Casimir bounds for Fe₁₀ as a 10-site fragment of the triangular lattice

All 10 sites are Fe³⁺ (s = 5/2). H = Σ J Sᵢ·Sⱼ over 16 bonds (model values, cm⁻¹):
J = 10 on 1–2, 1–3, 2–3, 2–4, 2–5, 3–5, 3–6, 4–5, 4–7, 5–6, 5–7, 5–8, 6–8, 7–8, 7–9, 8–10
Bound E₀, the lowest of its 6.0×10⁷ energies, by splitting H into solvable pieces.

Bounds are rounded outwards (lower ones down, upper ones up). Gaps, the slack and its shares come from the printed numbers.

If H is a sum of pieces, E₀ is at least the sum of their lowest eigenvalues. S(A) sums the spins on the sites A, so S(A)² = Σ s(s+1) + 2Σ Sᵢ·Sⱼ. Two such spins of sizes a and b, coupled to c (written a ⊗ b → c), have S(A)·S(B) = [c(c+1) − a(a+1) − b(b+1)]/2. Images are under (2 3)(4 6)(7 8)(9 10).

Minimizing each bond, E₀ ≥ −16×10×(5/2)×(5/2 + 1) = −1400. That would need S₅·S(2,3,4,6,7,8) = −6×8.75 = −52.5, below its minimum −40.

A star is a site with some of its neighbours. A linear program shares the couplings among stars:
  5 S₅·S(2,4,6,7) ≥ −5×(5/2)×(10 + 1) = −137.5; likewise S₅·S(3,4,6,8)
  5 S₇·S(4,5,8,9) ≥ −5×(5/2)×(10 + 1) = −137.5; likewise S₈·S(5,6,7,10)
  5 S₂·S(1,3,4) ≥ −5×(5/2)×(15/2 + 1) = −106.25; likewise S₃·S(1,2,6)
  5 S₂·S(1,4,5) ≥ −5×(5/2)×(15/2 + 1) = −106.25; likewise S₃·S(1,5,6)
  5 S₇·S(4,9) ≥ −5×(5/2)×(5 + 1) = −75; likewise S₈·S(6,10)
Pairs in several pieces get their full J: 2×5 = 10 on 1–2, 2–3, 2–4, 2–5, 4–5, 4–7, 5–7, 7–8, 7–9 (and pairs equivalent by symmetry). So E₀ ≥ −2×137.5 − 2×137.5 − 2×106.25 − 2×106.25 − 2×75 = −1125. No weights do better: ⟨Sᵢ·Sⱼ⟩ = −7.5 on 1–2, 1–3, 2–4, 3–6, 4–5, 5–6; −6.25 on 2–3, 2–5, 3–5, 4–7, 5–7, 5–8, 6–8, 7–8; −8.75 on 7–9, 8–10 obeys all such inequalities at this energy. But it makes S(1,2,3)² = 26.25 + 2×(−2×7.5 − 6.25) = −16.25, below its minimum 0.75.

Adding triangles:
  5 S(1,2,3)² ≥ 5×(1/2)×(3/2) = 3.75
  5 S(2,4,5)² ≥ 5×(1/2)×(3/2) = 3.75; likewise S(3,5,6)²
  5 S(5,7,8)² ≥ 5×(1/2)×(3/2) = 3.75
  10 S₇·S(4,9) ≥ −10×(5/2)×(5 + 1) = −150; likewise S₈·S(6,10)
Subtract the squares' s(s+1) terms, 60×8.75 = 525. So E₀ ≥ 3.75 + 2×3.75 + 3.75 − 2×150 − 525 = −810. Bicliques such as S(1,5)·S(2,3) gain nothing.

S(A)², S(B)² and S(A)·S(B) commute, so mixed pieces are solvable too, bonded or not:
  5 S₂·S(1,3,4,5) + 1.15 S(1,3,4,5)² is least at 5/2 ⊗ 5 → 5/2: 5×(−15) + 1.15×30 = −40.5 [2 images]
  5 S₇·S(4,5,8,9) + 0.8 S(4,5,8,9)² is least at 5/2 ⊗ 7 → 9/2: 5×(−20) + 0.8×56 = −55.2 [2 images]
  0.7 S(2,7)·S(4,5) − S(2,7)² + 0.55 S(4,5)² is least at 5 ⊗ 3 → 2: 0.7×(−18) − 30 + 0.55×12 = −36 [2 images]
  4.3 S₄·S(2,5,7) + S(2,5,7)² is least at 5/2 ⊗ 9/2 → 2: 4.3×(−13.75) + 24.75 = −34.375 [2 images]
  −1.6 S₉·S(4,5,8) + 0.35 S(4,5,8)² is least at 5/2 ⊗ 11/2 → 8: −1.6×13.75 + 0.35×35.75 = −9.4875 [2 images]
  −2.3 S₄·S(1,3) + 1.35 S(1,3)² is least at 5/2 ⊗ 2 → 9/2: −2.3×5 + 1.35×6 = −3.4 [2 images]
  −4.6 S₁·S₅ ≥ −4.6×(5/2)×(5/2) = −28.75
  −2.3 S₄·S₈ ≥ −2.3×(5/2)×(5/2) = −14.375; likewise S₆·S₇
  5 S₇·S₉ ≥ −5×(5/2)×(5/2 + 1) = −43.75; likewise S₈·S₁₀
Pairs in several pieces get their full J: 5 + 2.7 + 2.3 = 10 on 1–2; 2.3 − 2.3 = 0 on 1–4, 2–6; 2×2.3 − 4.6 = 0 on 1–5; 2×5 = 10 on 2–3, 7–8, 7–9; 5 + 4.3 + 0.7 = 10 on 2–4, 4–7; 5 + 2.3 + 2 + 0.7 = 10 on 2–5; 2 − 2 = 0 on 2–7; 4.3 + 2.3 + 1.6 + 1.1 + 0.7 = 10 on 4–5; 1.6 + 0.7 − 2.3 = 0 on 4–8; 1.6 − 1.6 = 0 on 4–9, 5–9, 7–10; 5 + 2 + 1.6 + 2×0.7 = 10 on 5–7 (and pairs equivalent by symmetry). Subtract the squares' s(s+1) terms, 27.3×8.75 = 238.875. So E₀ ≥ −2×40.5 − 2×55.2 − 2×36 − 2×34.375 − 2×9.4875 − 2×3.4 − 28.75 − 2×14.375 − 2×43.75 − 238.875 = −741.8.

Any state's mean energy bounds E₀ from above. A collinear state with 2, 3, 7, 8 down frustrates 2–3, 4–5, 5–6, 7–8 and gives −12×62.5 + 4×62.5 = −500. In a coupled state Sᵢ acts as gᵢS(A) (projection theorem), with g = 1 at first. Joining A to B adds the energy K times the product S(A)·S(B), where K = Σ J gᵢgⱼ over the bonds between them:
  Align S(1,5) to 5: g = 1/2.
  Align S(3,4) to 5: g = 1/2.
  Align S(6,7,10) to 15/2: g = 1/3.
  Align S(8,9) to 5: g = 1/2.
  S(6,7,10) with S(8,9), 15/2 ⊗ 5 → 5/2: product (8.75 − 63.75 − 30)/2 = −42.5, K = 4×10×(1/3)×(1/2) = 20/3, energy −850/3; g scales by (63.75 − 42.5)/8.75 = 17/7 and −10/7.
  S₂ with S(6…10), 5/2 ⊗ 5/2 → 5: product (30 − 8.75 − 8.75)/2 = 6.25, K = 0, energy 0; g scales by 1/2 and 1/2.
  S(2,6…10) with S(3,4), 5 ⊗ 5 → 4: product (20 − 30 − 30)/2 = −20, K = 2×10×(1/2)×(1/2) + 2×10×(17/42)×(1/2) = 190/21, energy −3800/21; g scales by 1/2 and 1/2.
  S(1,5) with S(2,3,4,6…10), 5 ⊗ 4 → 1: product (2 − 30 − 20)/2 = −24, K = 5×10×(1/4)×(1/2) + 2×10×(17/84)×(1/2) + 10×(−5/28)×(1/2) = 155/21, energy −1240/7.
So E₀ ≤ −850/3 − 3800/21 − 1240/7 = −4490/7, with S = 1.

method | certified E₀ | relative gap to −690.32
16 bonds | ≥ −1400.00 | 103%
+ 110 stars | ≥ −1125.00 | 63%
+ 7 triangles | ≥ −810.00 | 17%
+ 7 bicliques | ≥ −810.00 | 17%
17 pieces as above | ≥ −741.80 | 7.5%
best mixed pieces found (1 s) | ≥ −730.31 | 5.8%
SDP, ⟨O†O⟩ ≥ 0 for O linear in the spins (25 moments, <0.1 s) | ≥ −841.22 | 22%
SDP, O quadratic (560 moments, 0.4 s) | ≥ −697.38 | 1.0%
collinear | ≤ −500.00 | 28%
coupled | ≤ −641.42 | 7.1%
matrix-product state (80 multiplets kept, S = 1, 4 s) | ≤ −690.32 | 0

Uncertified ⟨Sᵢ·Sⱼ⟩, averaged over images, in the matrix-product state (coupled state in brackets): −4.79 (−3.00) on 1–2, −1.42 (−5.00) on 2–3, −5.18 (−4.52) on 2–4, −4.38 (−3.00) on 2–5, −1.02 (−2.71) on 4–5, −6.33 (−5.57) on 4–7, −2.07 (−0.14) on 5–7, −5.34 (−7.08) on 7–8, −7.37 (−7.08) on 7–9. The last split's slack, −690.32 + 741.8 = 51.48, divides among its pieces by how far their means in that state (from unrounded correlations) exceed their minima:
piece | mean | minimum | share with images
5 S₇·S₉ | −36.9 | −43.75 | 27%
4.3 S₄·S(2,5,7) + S(2,5,7)² | −29.8 | −34.375 | 18%
−2.3 S₄·S(1,3) + 1.35 S(1,3)² | 0.7 | −3.4 | 16%
0.7 S(2,7)·S(4,5) − S(2,7)² + 0.55 S(4,5)² | −32.2 | −36 | 15%
5 S₂·S(1,3,4,5) + 1.15 S(1,3,4,5)² | −38.3 | −40.5 | 9%
5 S₇·S(4,5,8,9) + 0.8 S(4,5,8,9)² | −53.5 | −55.2 | 7%
−2.3 S₄·S₈ | −13.2 | −14.375 | 5%
−1.6 S₉·S(4,5,8) + 0.35 S(4,5,8)² | −8.74 | −9.4875 | 3%
−4.6 S₁·S₅ | −27.5 | −28.75 | 2%
Rounding makes the shares total 102%.